How strongly can an electron–hole liquid bind?

Electrons of charge −1 and mass 1 neutralize holes of charge 1 and principal masses 50, 50 and 500, in three dimensions, with Coulomb forces, in Hartree units. Both are fermions, whose numbers of flavours (spins and valleys, electrons first) are (1, 2), (2, 2), (4, 1), (4, 4) or (6, 2). We bound e, the least energy per hole over all numbers of particles.

The ratios of lower to upper bounds come from the printed numbers, and are rounded up.

Freeze one species, and let the other, with ν flavours and density ρ, move among them. By the Lieb–Thirring inequality its kinetic energy is at least K∫ρ^(5/3), with K = 0.3(6π²/(1.456ν))^(2/3)/m, where the geometric mean mass m is 1 for electrons and 107.8 for holes. Each step is rounded to the safe side.

Baxter's inequality bounds the whole Coulomb energy by −pΣ1/Dᵢ, Dᵢ being a moving particle's distance to the nearest frozen one, and p = 3. Add and subtract μ for each moving particle. Minimizing over ρ, the well (p/r − μ)₊ around each frozen particle costs at most w/√μ, with w = (π²/2)(0.6/K)^(3/2)p³. So e ≥ −μ − w/√μ.

Flavours | (1, 2) | (2, 2) | (4, 1) | (4, 4) | (6, 2)
electrons move: K | 3.547 | 2.235 | 1.408 | 1.408 | 1.074
w | 9.270 | 18.54 | 37.07 | 37.07 | 55.64
best μ | 2.78 | 4.41 | 7.00 | 7.00 | 9.18
e ≥ | −8.34 | −13.3 | −21.1 | −21.1 | −27.6
holes move: K | 0.02073 | 0.02073 | 0.03291 | 0.01306 | 0.02073
w | 20748 | 20748 | 10373 | 41491 | 20748
best μ | 476 | 476 | 300 | 755 | 476
e ≥ | −1427 | −1427 | −899 | −2266 | −1427

Thomas–Fermi theory keeps the screening. By Teller's theorem its molecules lie above their separate atoms. For an atom of charge z, any screened potential zχ(br)/r with χ(0) = 1 gives E ≥ −1.6π(0.6/K)^(3/2)z^(5/2)I/√b − z²bJ/2, with I = ∫χ^(5/2)dy/√y and J = ∫χ′²dy. The best b turns that into −cz^(7/3)/K.

χ(y) | I, a Beta function | J | c ≤
(1 − y)², cut at 1 | B(1/2, 6) = 0.7388 | 4/3 | 2.376
(1 − y)⁶, cut at 1 | B(1/2, 16) = 0.4466 | 36/11 | 2.291
(1 + y)^(−1) | B(1/2, 2) = 1.3333 | 1/3 | 2.219
(1 + y)^(−6) | B(1/2, 29/2) = 0.4695 | 36/13 | 2.241

By the Lieb–Oxford inequality, exchange and correlation gain at most 1.64∫ρ^(4/3). A share x of the kinetic energy caps that at 1.64²/(4xK) for each moving particle. So e ≥ −a/(1 − x) − s/x, which at best is −(√a + √s)², with the atoms' a = 2.219/K and s = 0.6724/K. Finally, split H = (T₁ + θV) + (T₂ + (1 − θ)V) to use both kinetic energies. Bounds −A and −B go with the coupling's square, so e ≥ −θ²A − (1 − θ)²B, or −AB/(A + B) at best.

Flavours | (1, 2) | (2, 2) | (4, 1) | (4, 4) | (6, 2)
electrons move: a | 0.6256 | 0.9929 | 1.576 | 1.576 | 2.067
s | 0.1896 | 0.3009 | 0.4776 | 0.4776 | 0.6261
e ≥ | −1.51 | −2.39 | −3.79 | −3.79 | −4.97
holes move: a | 107.1 | 107.1 | 67.43 | 170.0 | 107.1
s | 32.44 | 32.44 | 20.44 | 51.49 | 32.44
e ≥ | −258 | −258 | −163 | −409 | −258
electrons' θ, by Teller | 0.994 | 0.991 | 0.98 | 0.991 | 0.98
e ≥, both, by Baxter | −8.30 | −13.2 | −20.7 | −21.0 | −27.1
e ≥, both, by Teller | −1.51 | −2.37 | −3.71 | −3.76 | −4.88

From above, distant excitons with a spherical 1s orbital and the direction-averaged reduced mass 500/507 give e ≤ −0.4930. Fermi seas at hole density n give tn^(2/3) − un^(1/3), or −u²/(4t) at best.

Flavours | (1, 2) | (2, 2) | (4, 1) | (4, 4) | (6, 2)
t, kinetic | 4.585 | 2.898 | 1.852 | 1.826 | 1.407
u, exchange | 1.593 | 1.401 | 1.420 | 1.112 | 1.174
e ≤, seas | −0.138 | −0.169 | −0.272 | −0.169 | −0.244
best lower/best upper | 3.07 | 4.81 | 7.53 | 7.63 | 9.90

So the matter is stable, and its binding is known to within a factor that runs from 3.07 to 9.90.